How much charge puts ClNa²⁷⁺'s 5gγ level at −12.5?

An electron in ℝ³ has H = −½Δ − λ(17/r_A + 11/r_B) in atomic units, with A and B fixed 0.3 apart. 5gγ is the lowest level with axial angular momentum 4. We enclose the coupling λ at which its energy is −12.5.

Bounds are rounded outwards (lower ones down, upper ones up), and the denominator ⟨P·WP⟩ is rounded down. Gaps come from the printed bounds.

Put ξ = (r_A+r_B)/0.3, η = (r_B−r_A)/0.3 and ψ = (x+iy)⁴e^(−0.75ξ)P(ξ,η), with AB along z. Times 2r_Ar_B, the equation becomes LP = λWP, with W = 8.4ξ + 1.8η ≥ 6.6 and
LP = −(ξ²−1)(P_ξξ − 1.5P_ξ) − 10ξ(P_ξ − 0.75P) − (1−η²)(P_ηη − 0.5625P) + 10ηP_η.
L is symmetric for the weight [(ξ²−1)(1−η²)]⁴e^(−1.5ξ), under which ξ and η are independent, with ⟨ξ⟩ = 13317/2147, ⟨ξ²⟩ = 90927/2147, ⟨ξ³⟩ = 2036051/6441, ⟨ξ⁴⟩ = 16507921/6441, ⟨η²⟩ = 1/11, ⟨η⁴⟩ = 3/143, ⟨η⁶⟩ = 1/143 and ⟨η⁸⟩ = 7/2431.

λ is the lowest eigenvalue of this problem, and Temple's bound needs a floor ρ under the second. The values of 1/λ are the eigenvalues of the attraction relative to −½Δ + 12.5. For one charge Z they are (1/5)Z times 1/5 (once), 1/6, 1/7, …, from hydrogen's levels at m = 4. By Weyl's inequality, the sum's second is at most A's second plus B's first. So 1/λ₂ ≤ (17/5)(1/6) + (11/5)(1/5), and ρ = 150/151 will do. Adding the two top ones already gives λ ≥ 25/28.

L acts as
L(1) = 0.5625 + 7.5ξ − 0.5625η²,
L(η) = 10.5625η + 7.5ξη − 0.5625η³,
L(ξ) = −1.5 − 9.4375ξ + 9ξ² − 0.5625ξη²,
L(η²) = −2 + 22.5625η² + 7.5ξη² − 0.5625η⁴,
so P = 150 + ξ + 25η + 6η² has LP = 70.875 + 1115.5625ξ + 264.0625η + 9ξ² + 187.5ξη + 51η² + 44.4375ξη² − 14.0625η³ − 3.375η⁴ and WP = 1260ξ + 270η + 8.4ξ² + 211.8ξη + 45η² + 50.4ξη² + 10.8η³.
Then ⟨P·LP⟩/⟨P·WP⟩ ≈ 1.1681842×10⁶/1294874.9, the mean, is between 0.902159 and 0.90216, so λ ≤ 0.90216. The residual f = LP − 0.9WP is
70.875 − 18.4375ξ + 21.0625η + 1.44ξ² − 3.12ξη + 10.5η² − 0.9225ξη² − 23.7825η³ − 3.375η⁴.
Averaged over η, f² is about 5173.7 − 2667.2ξ + 550.60ξ² − 53.342ξ³ + 2.0736ξ⁴, and its exact coefficients give ⟨f²⟩ ≤ 402. The variance is at most ⟨f²/W⟩/⟨P·WP⟩, and W ≥ 6.6 puts that under 402/(6.6×1294874.9) ≤ 4.71×10⁻⁵. Temple's bound, mean − variance/(ρ − mean), is λ ≥ 0.902159 − 4.71×10⁻⁵/(150/151 − 0.90216) ≥ 0.90164.

Goerisch's device recovers what W ≥ 6.6 wastes: for any polynomial w, ⟨f²/W⟩ ≤ 2⟨fw⟩ − ⟨Ww²⟩ + ⟨(f−Ww)²⟩/6.6. From 61.0 at w = 0, the best w of degrees (0,1) in ξ and η gives 18.5 (λ ≥ 0.902002), (1,2) gives 18.1 (λ ≥ 0.902005), (1,4) gives 17.9 (λ ≥ 0.902007), (2,6) gives 10.4 (λ ≥ 0.902070) and (4,8) gives 8.44 (λ ≥ 0.902087).

At w = 0, dropping any term but the 150 from 150 + ξ + 25η + 6η² leaves [0.8942, 0.9027] without 25η, [0.90133, 0.90221] without ξ and [0.90138, 0.90217] without 6η².

Lehmann's method maximizes Temple's bound over all P of given degrees in ξ and η, still with ρ = 150/151. The small w has the same degrees as P, and the large w, which the gap refers to, one more in ξ and two more in η. Each row raises whichever degree turns out to help more.
degrees | λ ≥ (small w) | λ ≥ (large w) | λ ≤ | gap/λ | time
(0,0) | 0.8941 | 0.9012 | 0.9027 | 0.17% | 2 ms
(0,1) | 0.90125 | 0.90196 | 0.90221 | 0.028% | 3 ms
(1,1) | 0.901819 | 0.902094 | 0.902167 | 0.0081% | 6 ms
(1,2) | 0.902062 | 0.902125 | 0.902159 | 0.0038% | 10 ms
(2,2) | 0.9021350 | 0.9021478 | 0.9021556 | 0.00086% | 30 ms
(3,2) | 0.9021488 | 0.9021528 | 0.9021552 | 0.00027% | 40 ms
(4,2) | 0.90215214 | 0.90215421 | 0.90215507 | 9.5×10⁻⁵% | 70 ms
(5,2) | 0.90215304 | 0.90215461 | 0.90215506 | 5.0×10⁻⁵% | 0.1 s
(5,3) | 0.90215458 | 0.90215480 | 0.90215503 | 2.5×10⁻⁵% | 0.2 s

By scaling, charges 17 and 11 at the distance 0.3λ have the energy (−12.5)/λ². By the virial theorem, distance times energy falls as they part, so ClNa²⁷⁺ at 0.3 has 5gγ below (−12.5)/0.902156 ≤ −13.85.